Three strictly correlated electrons in a dot of 9 squares

In the continuous plane, the density ρ is constant on unit squares, listed with their lowest corners: A (0,0) 0.3, B (1,0) 0.4, C (2,0) 0.3, D (3,0) 0.2, E (4,0) 0.15, F (0,1) 0.4, G (1,1) 0.7, H (2,1) 0.35, J (3,1) 0.2. Pairs at distance d repel with w = 1/√(d² + 1). V is the least mean repulsion of any plan, a joint distribution of the 3 positions with density ρ.

Bounds on V are rounded outwards (lower ones down, upper ones up), and the constant κ is rounded up. Gaps come from the printed numbers.

With ∫rρ = (5.7, 3.15) and ∫r²ρ = 19.20, the mean d² of a pair is at most (19.20 − 42.41/3) ≈ 5.06, which would need a fixed centre of mass. As w is falling and convex in d², V ≥ 1.218.

A plan on cell centres becomes a continuous one, with the same distances, when all particles slide together across their cells. This one gives V ≤ 1.487:
probability | cells | d² | repulsion, rounded
0.2 | ADG | 9, 2, 5 | 0.3162 + 0.5774 + 0.4082 = 1.3018
0.05 | AGH | 2, 5, 1 | 0.5774 + 0.4082 + 0.7071 = 1.6927
0.05 | AGJ | 2, 10, 4 | 0.5774 + 0.3015 + 0.4472 = 1.3261
0.15 | BEG | 9, 1, 10 | 0.3162 + 0.7071 + 0.3015 = 1.3248
0.1 | BFH | 2, 2, 4 | 0.5774 + 0.5774 + 0.4472 = 1.6020
0.15 | BGJ | 1, 5, 4 | 0.7071 + 0.4082 + 0.4472 = 1.5625
0.1 | CFG | 5, 2, 1 | 0.4082 + 0.5774 + 0.7071 = 1.6927
0.2 | CFH | 5, 1, 4 | 0.4082 + 0.7071 + 0.4472 = 1.5625

For a lower bound, take any plan and round each coordinate up or down at random, independently and without bias, to a mesh of spacing h. That adds a variance of h²/6 on average, so if w″ ≤ κ the repulsion rises by at most κh²/6 for each pair and axis, or κh² in all. Here w″ peaks at d² = 1.5, and κ = 0.203 suffices. Whatever the plan, each cell's weight goes equally to its corners, giving node occupations m. So for any potential u on the nodes, the rounded plan costs at least the mesh bound, Σmu + min(repulsion − Σu), minimized over all their configurations. For h = 1, with an optimal u rounded:
y = 0, x = 0, 1, 2, 3, 4, 5: m = 0.075, 0.175, 0.175, 0.125, 0.0875, 0.0375; u = 0.311, 0.456, 0.558, 0.351, 0.17, 0
y = 1, x = 0, 1, 2, 3, 4, 5: m = 0.175, 0.45, 0.4375, 0.2625, 0.1375, 0.0375; u = 0.4, 0.737, 0.828, 0.552, 0.226, 0.022
y = 2, x = 0, 1, 2, 3, 4: m = 0.1, 0.275, 0.2625, 0.1375, 0.05; u = 0.358, 0.576, 0.626, 0.419, 0.173
Rounded down, Σmu is 1.6250 and the minimum is −0.3213, with particles at (4, 0), (2, 1) and (0, 2).

Finer meshes, with upper bounds from sliding plans across cells of side h (the best of which stands for V in gap/V), give
h | nodes | mesh bound | κh², rounded up | V ≥ | V ≤ | gap/V | time
1 | 17 | 1.303 | 0.203 | 1.100 | 1.487 | 28% | 0.01 s
1/2 | 51 | 1.360 | 0.051 | 1.309 | 1.407 | 7.1% | 0.03 s
1/3 | 103 | 1.373 | 0.023 | 1.350 | 1.393 | 3.1% | 0.1 s
1/4 | 173 | 1.3771 | 0.0127 | 1.3644 | 1.3887 | 1.8% | 0.5 s
1/6 | 367 | 1.3804 | 0.0057 | 1.3747 | 1.3853 | 0.77% | 6 s

Averages over the finest plan (uncertified):
one electron in | the others' centre | nearest neighbour
A, around (0.5, 0.5) | (2.3, 1.1) | 1.6
B, around (1.5, 0.5) | (2.1, 1.5) | 1.4
C, around (2.5, 0.5) | (1.4, 1.3) | 1.6
D, around (3.5, 0.5) | (1.2, 1.2) | 2.1
E, around (4.5, 0.5) | (1.5, 1.2) | 2.6
F, around (0.5, 1.5) | (2.5, 1.0) | 1.6
G, around (1.5, 1.5) | (2.1, 0.8) | 1.4
H, around (2.5, 1.5) | (1.5, 0.8) | 1.5
J, around (3.5, 1.5) | (1.3, 1.0) | 2.1